Exactly solvable pieces for the mixed-spin (1, 1/2) Heisenberg model on a partly diamond-decorated prismatic pentagonal lattice, J = (1, 1, 1, 1)

Spins 1 (A and C sites) and 1/2 (B sites) sit on the infinite prismatic pentagonal lattice with each bond of one kind replaced by a bonded pair of sites, each joined to both its ends. Its 2D cell has five sites (A, B1, B2, C1, C2), and B2(−1,0) is B2 shifted by (−1,0) cells. Each cell's nine bonds form four symmetry classes:
class 1, J₁ = 1: B1–B2, B1–B2(−1,0) (original bonds, making chains)
class 2, J₂ = 1: A–B1, A–B2(0,−1) (original bonds, making three-site paths)
class 3, J₃ = 1: A–C1, A–C1(−1,0), A–C2, A–C2(−1,0) (making one-dimensional strands)
class 4, J₄ = 1: C1–C2 (making dimers)
H = Σ J Sᵢ·Sⱼ counts each bond once, with ħ = 1. Bound the ground-state energy per site, e.

Decimal bounds are rounded outwards (lower ones down, upper ones up). Gaps and percentages come from the printed numbers.

Let cₖ be the mean of ⟨S·S⟩ over class k. The classes have 2/5, 2/5, 4/5 and 1/5 bonds per site, so e = (2/5)c₁ + (2/5)c₂ + (4/5)c₃ + (1/5)c₄. An operator inequality on a small piece, averaged over its symmetry copies, constrains c₁, c₂, c₃ and c₄ in any state. Minimizing e under such constraints gives a lower bound. A piece's sites are numbered as listed, and a sum of spins shares its letter with its quantum number.

Single bonds allow −3/4 ≤ c₁ ≤ 1/4 for spins 1/2 and 1/2, −1 ≤ c₂ ≤ 1/2 for spins 1/2 and 1 and −2 ≤ c₃, c₄ ≤ 1 for spins 1 and 1, so e ≥ −27/10, with the optimum c = (−3/4, −1, −2, −2).

Stars.
(a) On the three-arm star {B1, B2, B2(−1,0), A}, K = S₂+S₃+S₄ and T = S₁+K give S₁·K = (1/2)T(T+1) − (1/2)K(K+1) − 3/8, with minimum −3/2 at (K, T) = (2, 3/2) (next −1 at (1, 1/2), then 0 at (0, 1/2)). Its bonds 1–2, 1–3 (class 1) and 1–4 (class 2) give 2c₁ + c₂ ≥ −3/2, which the last optimum's −5/2 violates.
(b) On the three-arm star {C1, A, C2, A(1,0)}, K = S₂+S₃+S₄ and T = S₁+K give S₁·K = (1/2)T(T+1) − (1/2)K(K+1) − 1, with minimum −4 at (K, T) = (3, 2) (next −3 at (2, 1), then −2 at (1, 0)). Its bonds 1–2, 1–4 (class 3) and 1–3 (class 4) give 2c₃ + c₄ ≥ −4, which the last optimum's −6 violates.
(c) On the six-arm star {A, B1, B2(0,−1), C1, C2, C1(−1,0), C2(−1,0)}, K = S₂+…+S₇ and T = S₁+K give S₁·K = (1/2)T(T+1) − (1/2)K(K+1) − 1, with minimum −6 at (K, T) = (5, 4) (next −5 at (4, 3), then −4 at (3, 2)). Its bonds 1–2, 1–3 (class 2) and 1–4, 1–5, 1–6, 1–7 (class 3) give 2c₂ + 4c₃ ≥ −6, which the last optimum's −10 violates.
By (a), (b) and (c), e = (1/5)(2c₁ + c₂) + (1/5)(2c₃ + c₄) + (1/10)(2c₂ + 4c₃) ≥ −3/10 − 4/5 − 3/5 = −17/10, now at c = (−1/2, −1/2, −5/4, −3/2).

Simplices.
(d) On the triangle {A, C1, C2}, T = S₁+S₂+S₃ gives S₁·S₂ + S₁·S₃ + S₂·S₃ = (1/2)T(T+1) − 3, with minimum −3 at T = 0 (next −2 at 1, then 0 at 2). Its bonds 1–2, 1–3 (class 3) and 2–3 (class 4) give 2c₃ + c₄ ≥ −3, which the last optimum's −4 violates.
By (a), (c) and (d), e = (1/5)(2c₁ + c₂) + (1/10)(2c₂ + 4c₃) + (1/5)(2c₃ + c₄) ≥ −3/10 − 3/5 − 3/5 = −3/2, now at c = (−1/2, −1/2, −5/4, −1/2).

Complete multipartite pieces gain nothing, as c = (−1/2, −1/2, −5/4, −1/2) still satisfies the one inequality kept for these pieces: 4c₃ ≥ −6, from equal weights on the square {A, A(1,0), C1, C2} (opposite corners first).

Pieces with weighted inner bonds.
(e) On the bow tie {A, C1, C2, C1(−1,0), C2(−1,0)}, K = S₂+S₃, L = S₄+S₅, M = K+L and T = S₁+M give 2S₁·M + S₄·S₅ + S₂·S₃ = T(T+1) − M(M+1) + (1/2)L(L+1) + (1/2)K(K+1) − 6, with minimum −8 at (K, L, M, T) = (1, 1, 2, 1), (1, 2, 3, 2) and (2, 2, 4, 3) (next −7 at (0, 1, 1, 0) and (0, 2, 2, 1)), up to swapping like groups of sites. Its bonds 1–2, 1–3, 1–4, 1–5 (class 3) and 2–3, 4–5 (class 4), counted with their weights, give 8c₃ + 2c₄ ≥ −8, which the last optimum's −11 violates.
(f) On the 7-site piece {A, B1, B2(0,−1), C1, C2, C1(−1,0), C2(−1,0)}, K = S₄+S₅, L = S₆+S₇, M = S₂+S₃+K+L and T = S₁+M give 2S₁·M + S₆·S₇ + S₄·S₅ = T(T+1) − M(M+1) + (1/2)L(L+1) + (1/2)K(K+1) − 6, with minimum −10 at (K, L, M, T) = (1, 1, 3, 2), (1, 2, 4, 3) and (2, 2, 5, 4) (next −9 at (0, 1, 2, 1) and (0, 2, 3, 2)), up to swapping like groups of sites. Its bonds 1–2, 1–3 (class 2), 1–4, 1–5, 1–6, 1–7 (class 3) and 4–5, 6–7 (class 4), counted with their weights, give 4c₂ + 8c₃ + 2c₄ ≥ −10, which the last optimum's −13 violates.
By (a), (e) and (f), e = (1/5)(2c₁ + c₂) + (1/20)(8c₃ + 2c₄) + (1/20)(4c₂ + 8c₃ + 2c₄) ≥ −3/10 − 2/5 − 1/2 = −6/5, now at c = (−1/2, −1/2, −5/4, 1).

Trial states give upper bounds.
Put B1, C1 and C2 down and A and B2 up, reversing with each step along the second axis. Then 2 of 2, 2 of 2, 4 of 4 and 0 of 1 bonds are antiparallel, so c = (−1/4, −1/2, −1, 1) and e ≤ −9/10 = −0.9.
On each antiparallel bond, with i up and j down, now apply exp(−2iθ SˣᵢSʸⱼ), and write s = sin θ, u = cos θ. These gates commute, and a partner of spin S shortens a site's mean spin by u^(2S). Summing 2S over a site's partners gives m = 10 (A) and 4 (B1, B2, C1, C2). With g = uᵐ⁻¹, a gated bond's ⟨S·S⟩ is multiplied by gᵢgⱼ + s(gᵢ + gⱼ), and any other's by u^(2S) for each partner that its ends don't share:
  c₁ = −(1/4)u⁶ − (1/2)su³
  c₂ = −(1/2)u¹² − (1/2)su³ − (1/2)su⁹
  c₃ = −u¹² − su³ − su⁹
  c₄ = 1
At s = 0.16, c ≈ (−0.3082, −0.5761, −1.1522, 1) and e ≤ −1.0754.
Or isolate the braced square {C1, C2, A, A(1,0)}, the bonds {B1, B2} and {B1(0,1), B2(0,1)} and the bond {C1(0,1), C2(0,1)}, repeated by (2,0) and (1,−1). Rotation-averaged ground states make all other bonds vanish. On {C1, C2, A, A(1,0)}, K = S₃+S₄ and T = S₁+S₂+K give S₁·S₂ + S₁·K + S₂·K = (1/2)T(T+1) − (1/2)K(K+1) − 2, with minimum −5 at (K, T) = (2, 0). So e ≤ (−5 − 2 × 3/4 − 2)/10 = −17/20 = −0.85.

Each row keeps the pieces above it, except in the last column. Gaps run from the exact fractions above to the −1.0754 of the gated state, relative to its magnitude.
pieces added | inequalities kept for these pieces (the strongest for each left side) | e ≥ | gap | e ≥ from these and single bonds
single bonds | 8 | −2.7000 | 151% | −2.7000
stars | 11 | −1.7000 | 58% | −1.7000
simplices | 1 | −1.5000 | 39% | −2.1000
complete multipartite pieces | 1 | −1.5000 | 39% | −2.3000
pieces with weighted inner bonds | 31 | −1.2000 | 12% | −1.3000
The last column also rests on:
  for simplices, e = (2/5)c₁ + (2/5)c₂ + (2/5)c₃ + (1/5)(2c₃ + c₄) ≥ −3/10 − 2/5 − 4/5 − 3/5 = −21/10
  for complete multipartite pieces, e = (2/5)c₁ + (2/5)c₂ + (1/5)c₄ + (1/5)(4c₃) ≥ −3/10 − 2/5 − 2/5 − 6/5 = −23/10
  for pieces with weighted inner bonds, e = (2/5)c₁ + (1/10)(4c₂ + 8c₃ + 2c₄) ≥ −3/10 − 1 = −13/10
Of the inequalities kept in all rows together, 37 aren't printed above, as no bound in the table needs them.

So −1.2000 ≤ e ≤ −1.0754. The gated state leaves slack 0.3075 in (a), 0.7824 in (e) and 0.4780 in (f). Multiplied by 1/5, 1/20 and 1/20, that is 49.4%, 31.4% and 19.2% of the gap of 0.1246. With e ≤ −1.0754, single bonds and the lettered inequalities force c₁ ≤ −0.188; c₂ ≤ 0.062; −1.250 ≤ c₃ ≤ −0.219.

Varying J₃ alone also uses:
  2c₂ + 4c₃ + 2c₄ ≥ −6, from weights 1 (1–2, 1–3, 1–4, 1–5, 1–6, 1–7, 4–5, 6–7) on the 7-site piece {A, B1, B2(0,−1), C1, C2, C1(−1,0), C2(−1,0)}
The bound is then a broken line:
J₃ | optimal c | e ≥
0 to 1/2 | (−1/4, −1, 0, −2) | −9/10
1/2 to 1 | (−1/2, −1/2, −3/4, −1) | −3/5 − (3/5)J₃
1 to 2 | (−1/2, −1/2, −5/4, 1) | −1/5 − J₃